The mixture A₁₀B₂ in a three-dimensional trap, with Gaussian forces

Ten bosons A of mass 1 and two bosons B of mass 3 move in ℝ³, each with p²/2m + ½mx² (ħ = ω = 1). A pair at distance r has V = 0 for AA, V = −0.8 exp(−r²) for AB and V = 0.4 exp(−r²) for BB. E is the ground-state energy.

Bounds, including those on the pairs' levels, are rounded outwards (lower ones down, upper ones up); a tiny safety margin can shift even round values. The gap and percentages come from the printed numbers.

The total mass is 10 + 6 = 16. Post's identity makes H − 3/2 a sum of pair terms ½wp² + ½kr² + V, with k = mm′/16 and w = (m + m′)²/(16mm′). Bazley's projection certifies their levels.
pair | number | k | w | √(wk) | first order | level ≥
AA | 45 | 1/16 | 1/4 | 0.1250 | 0.1875 + 0 | 0.1875
AB | 20 | 3/16 | 1/3 | 0.2500 | 0.3750 − 0.2245 | 0.0870
BB | 1 | 9/16 | 1/4 | 0.3750 | 0.5625 + 0.1859 | 0.7356
So E ≥ 1.5 + 45 × 0.1875 + 20 × 0.0870 + 0.7356 = 12.4131.

The internal kinetic energy of A₁₀ and B₂ can be reshared, since any normalized mix of pᵢ − P/N, pⱼ − P′/N′ and two species' relative momentum is conjugate to r, with P and P′ their total momenta. A share s from N bosons of total mass M gives like pairs w = 4s/M, and n unlike pairs √w = Σ√(s(N − 1)²/Mn) + √((M + M′)²/16MM′n). A gives 0.4 (was 5/8) to AA and 0.6 (was 3/8) to AB; B gives 0.89 (was 5/8) to AB and 0.11 (was 3/8) to BB (0.36 s to optimize).
pair | w, rounded down | √(wk) | first order | level ≥
AA | 0.4 × 2/5 ≥ 0.16000 | 0.1000 | 0.1500 + 0 | 0.1499
AB | [√(0.6 × 81/200) + √(0.89 × 1/120) + √(1/75)]² ≥ 0.48238 | 0.3007 | 0.4511 − 0.1904 | 0.2121
BB | 0.11 × 2/3 ≥ 0.073333 | 0.2031 | 0.3047 + 0.2519 | 0.5366
Now E ≥ 1.5 + 45 × 0.1499 + 20 × 0.2121 + 0.5366 = 13.0241.

From above take exp(−½Σar²), with a = 0.066 for AA, 0.29 for AB and 0.5 for BB. A pair has ⟨r²⟩ = (3/2)R and ⟨exp(−r²)⟩ = (1 + R)^(−3/2), where R is its resistance in a network of conductances a. Modes within A have stiffness 10 × 0.066 + 2 × 0.29 = 1.24 and within B have stiffness 10 × 0.29 + 2 × 0.5 = 3.9. Energies are rounded up.
pair | R | (3/4)a(1/m + 1/m′) | (3/4)kR | ⟨V⟩ | all such pairs
AA | 2/1.24 ≈ 1.613 | 0.09900 | 0.07561 | 0 | 7.85745
AB | (9/10)/1.24 + (1/2)/3.9 + 1/5.800 ≈ 1.02643 | 0.29000 | 0.14435 | −0.27732 | 3.14060
BB | 2/3.9 ≈ 0.51282 | 0.25000 | 0.21635 | 0.21498 | 0.68133
With the centre of mass, E ≤ 13.1794.

So 13.0241 ≤ E ≤ 13.1794. The gap 0.1553 is 2.7% of the trial state's Σ|⟨V⟩| = 5.76, and resharing closed 80% of Post's. Gaussians of the unrounded widths overshoot the reshared levels by totals of 0.0049 for AA, 0.1480 for AB and 0.0020 for BB, leaving 0.0004 for the trial state's extra kinetic energy and rounding. Attraction wins, as E is below the free 18.

Changing only AB gives:
V for AB | A's share to AB | Post | reshared | upper
0.8 exp(−r²) | 0.22 | 21.547 | 21.696 | 22.146
−0.4 exp(−r²) | 0.49 | 15.607 | 15.765 | 15.822
−1.6 exp(−r²) | 0.744 | 4.475 | 6.677 | 7.008